Confining the equilibrium size of ³B₁u in two electrons on four charges 3/4 (60° rhombus)

Two electrons move in the continuum around fixed point charges: X(1), X(2), X(3) and X(4) go round a rhombus of side R, whose angle at X(1) is 60°. In atomic units Ĥ = h₁ + h₂ + 1/r₁₂ + C/R, with h = −∇²/2 − (3/4)/r_X(1) − (3/4)/r_X(2) − (3/4)/r_X(3) − (3/4)/r_X(4). Here C/R is the centres' exact repulsion, so C is 5·(9/16)/1 + (9/16)/1.732 ≈ 3.137. The point group is D2h, with X(1) at (0.87, 0, 0)R, X(2) at (0, 0.50, 0)R, X(3) at (−0.87, 0, 0)R and X(4) at (0, −0.50, 0)R. E(R) is the lowest level in ³B₁u (transforming like z). Where is its minimum, with the shape held fixed?

Bounds are rounded outwards (lower ones down, upper ones up), C is rounded down in the bound for small R, and each chord's constant term comes from its rounded slope. Gaps and the percentage come from the printed numbers, and the gaps are rounded up.

At each size, h is replaced by certified lower bounds on its levels, and 1/r₁₂ by the smaller (Q r₁₂ Q)⁻¹ on a set Q of orbital pairs. That is Bazley's lower bound on E, and it also gives a ρ below the next level. A normalized ψ of K correlated Gaussians gives the upper bound λ, with residual r = (Ĥ − λ)ψ. For a shift c that makes Ĥ + c positive, (Ĥ − E)(Ĥ − ρ)/(Ĥ + c) ≥ 0. This weighted form of Temple's inequality puts E within the gap μ(ρ + c)/(ρ − λ) of λ, for a certified μ ≥ ⟨r|(Ĥ + c)⁻¹|r⟩, rounded up far enough to cover the rounding of λ. An uncertified scan with a small basis locates the well and guides the choice of sizes. At R = 3.46, where ρ = −0.348 and c = 2.024:

K | λ | weighted gap
8 | −0.4636 | 0.00424·1.676/0.1156 ≤ 0.0615
16 | −0.4653 | 0.00106·1.676/0.1173 ≤ 0.0152
32 | −0.46580 | 0.000213·1.676/0.11780 ≤ 0.00304
64 | −0.465874 | 3.48×10⁻⁵·1.676/0.117874 ≤ 0.000495
128 | −0.465884 | 7.58×10⁻⁶·1.676/0.117884 ≤ 0.000108

The well's lowest upper bound is U = −0.465884, at R = 3.46. Other sizes, each with its own c, can do with fewer Gaussians where they lie well above that:

R | Bazley | ρ | K | λ | weighted gap | best lower bound L | seconds
1 | 0.3390 | 0.618 | 8 | 0.3459 | 0.00549·4.681/0.2721 ≤ 0.0945 | 0.3390 | 17
2.3 | −0.4195 | −0.258 | 8 | −0.4141 | 0.00425·2.298/0.1561 ≤ 0.0626 | −0.4195 | 19
3.15 | −0.4682 | −0.336 | 128 | −0.4637521 | 6.58×10⁻⁶·1.739/0.1277521 ≤ 0.0000896 | −0.4638417 | 76
3.37 | −0.4698 | −0.346 | 128 | −0.465707 | 8.70×10⁻⁶·1.694/0.119707 ≤ 0.000124 | −0.465831 | 78
3.46 | −0.4700 | −0.348 | 128 | −0.465884 | 7.58×10⁻⁶·1.676/0.117884 ≤ 0.000108 | −0.465992 | 89
3.57 | −0.4699 | −0.353 | 128 | −0.4657069 | 6.70×10⁻⁶·1.659/0.1127069 ≤ 0.0000987 | −0.4658056 | 87
3.82 | −0.4678 | −0.360 | 128 | −0.464019 | 7.23×10⁻⁶·1.629/0.104019 ≤ 0.000114 | −0.464133 | 82
5 | −0.4471 | −0.400 | 32 | −0.44462 | 0.000258·1.603/0.04462 ≤ 0.00927 | −0.4471 | 19
9 | −0.3993 | −0.400 | 32 | −0.3907 | no bound | −0.3993 | 18
15 | −0.4607 | −0.461 | 32 | −0.374 | no bound | −0.4607 | 34
19 | −0.4479 | −0.448 | 32 | −0.361 | no bound | −0.4479 | 27

Scaling lengths by R turns R²Ĥ into a kinetic energy plus R times a fixed potential, so R²E is concave and lies above its chords. Between sizes a and b, R²(E − U) is therefore at least its own chord less |U|(R − a)(b − R). Give each size with L > U the reach w = R√((L − U)/|U|), rounded down. By Cauchy–Schwarz, E stays above U between two sizes whose reaches add up to more than the step between them:

R | L − U | w | w + next w, against the step
1 | 0.804884 | 1.31 | 2.035 > 1.3
2.3 | 0.046384 | 0.725 | 0.933 > 0.85
3.15 | 0.0020423 | 0.208 | 0.2439 > 0.22
3.37 | 0.000053 | 0.0359 | —
3.46 | −0.000108 | no reach | —
3.57 | 0.0000784 | 0.0463 | 0.2803 > 0.25
3.82 | 0.001751 | 0.234 | 1.234 > 1.18
5 | 0.018784 | 1 | 4.4 > 4
9 | 0.066584 | 3.4 | 4.98 ≤ 6
15 | 0.005184 | 1.58 | 5.31 > 4
19 | 0.017984 | 3.73 | —

For small R, uniting the centres and dropping the electrons' repulsion (1s 2s, charge 3) gives E ≥ −5.625 + 3.1372/R, which is at least −0.40 up to R = 0.6. Its reach there is 0.225, and 1.535 > 0.4 joins it to R = 1. Over R ≤ 9, then, E is lowest between R = 3.37 and 3.57 (±2.9%), which proves a local minimum. The chords there, rounded down to R²E ≥ 5.503855 − 3.203042R and 5.681301 − 3.254327R, keep E above −0.46602 and −0.46604, so that minimum is in [−0.46604, −0.465884]. Reaching R = 9 from there costs at least 0.066584. The minimum is at least 0.09646 above separated centres with one 1s electron on a charge 3/4 and one 1s electron on another charge 3/4 (−9/32 − 9/32 = −0.5625). Bazley's bounds alone first exceed U at R = 2.3 and 5, going outwards.